Two-sided bounds on the π ionization energies of 3-borylthiophene

3-Borylthiophene, C₄H₅BS, is the planar ring S–CH–C(BH₂)–CH–CH, numbered 1 to 5 in that order, with B6 on C3. The ring atoms lie on a circle in the yz plane, with z pointing from its centre to S1 and numbers increasing from +z towards +y, and outside bonds are radial (120° angles within substituents). It has S1–C2 = 1.70, C2–C3 = 1.40, C3–C4 = 1.44, C4–C5 = 1.38, C5–S1 = 1.72, C3–B6 = 1.54, C–H = 1.09 and B–H = 1.19 Å. Ĥ is the Coulomb Hamiltonian of 6 π electrons (44 more are frozen) in 6 orbitals: π₁² π₂² π₃² of Hartree–Fock (RHF) in cc-pVDZ, and the 3 virtual π combinations closest to the STO-3G space. Its rounded integrals define a finite-basis problem, not the continuum one. Energies are in eV, with totals counted from E(RHF) = −576.570 Eh. The Fock levels are π₁ −14.35 (33% on S1), π₂ −9.50 (50% on S1), π₃ −9.13 (38% on C5), π₄ 4.40 (48% on B6), π₅ 6.68 (35% on C5) and π₆ 10.94 (41% on C3). Percentages are uncertified weights of orbitals on atoms and, below, of vectors in excitations i → a of the RHF determinant (only the largest are listed).

ψ is the lowest of 175 ¹A′ states (in Cs). Bound the vertical ionization energies I₁ ≤ I₂ ≤ …, counted within each symmetry, to ²A″ states of C₄H₅BS⁺ in the same orbitals, with trial spaces of up to n + 1 holes and n particles (1h, 2h1p, …) and sharp floors under higher levels. Bounds are rounded outwards. Widths are taken from the printed bounds; other table entries, intermediate steps and diagnostics use unrounded values.

As exceptions, the intervals for I + ε and comparisons between bounds come from the printed numbers. In the tables, the Ritz value θ₁ is an upper bound, and so is rounded up.

A converged Temple bound fixes ψ's energy at −1.2289. Counted from there, Ritz values θ_j are upper bounds on I_j. Let W be the Gram matrix of their residuals, with W₁₁ = σ₁². Let β_m be level m + 1, rounded down after an untimed diagonalization and proved by a Cholesky factorization, so that I_(m+1) ≥ β_m. If θ_m < β_m, the eigenvalues of the m×m matrix θ_j δ_jk − W_jk/√((β_m − θ_j)(β_m − θ_k)) are lower bounds on I₁ to I_m (Lehmann; Temple for m = 1).

²A″ has 210 states, beginning with 84% π₃ hole, 84% π₂ hole, 65% π₁ hole and 41% π₂ π₃ → π₄, and β₁ = 9.11, β₂ = 12.81 and β₃ = 15.67. The bare π₃ hole has θ = 9.132 + 1.229, and 37% of its variance is from 2h1p terms; its largest part is 10% π₁ π₃ → π₄. At 4h3p, θ₁ = 9.068, θ₂ = 9.136, W₁₁ = 0.2504, W₂₂ = 0.7167 and |W₁₂| = 0.1208. Temple gives I₁ ≥ 9.068 − 0.2504/(9.11 − 9.068) > 3.09. For m = 2 the diagonal is 9.068 − 0.2504/3.742 = 9.00 and 9.136 − 0.7167/3.674 = 8.94, and the coupling 0.1208/√(3.742×3.674) = 0.0326, so I₁ ≥ 8.92 and I₂ ≥ 9.01.
space | size | ms | θ₁ | σ₁ | I₁ ≥ (m = 1) | I₁ ≥ (m = 2) | I₁ ≥ (m = 3) | I₂ without β₁ | I₃ without β₂
1h | 3 | 0.5 | 10.37 | 4.57 | – | −2.62 | −311 | [5.17, 10.73] | [6.43, 15.59]
2h1p | 30 | 0.5 | 9.71 | 3.77 | – | 2.75 | 3.60 | [7.01, 10.11] | [7.38, 13.85]
3h2p | 105 | 1 | 9.12 | 1.24 | – | 8.59 | 8.83 | [8.89, 9.19] | [11.91, 12.92]
4h3p | 180 | 2 | 9.069 | 0.500 | 3.096 | 8.926 | 9.008 | [9.045, 9.137] | [12.56, 12.84]
5h4p | 207 | 3 | 9.0627 | 0.0468 | 9.0164 | 9.0620 | 9.0623 | [9.1193, 9.1199] | [12.8168, 12.8170]
At 4h3p, m = 3 is 98 times as tight as Temple.

The best bounds, including those from β, compare with Koopmans' theorem (ε is the Fock level, as rounded) as follows, for the distinct tabulated levels enclosed to within 2 eV:
state | largest part | I | width/I | Koopmans' −ε | I + ε
1 ²A″ | 84% π₃ hole | [9.0623, 9.0627] | 0.0044% | 9.13 | [−0.0677, −0.0673]
2 ²A″ | 84% π₂ hole | [9.1193, 9.1199] | 0.0066% | 9.50 | [−0.3807, −0.3801]
3 ²A″ | 65% π₁ hole | [12.8168, 12.8170] | 0.0016% | 14.35 | [−1.5332, −1.5330]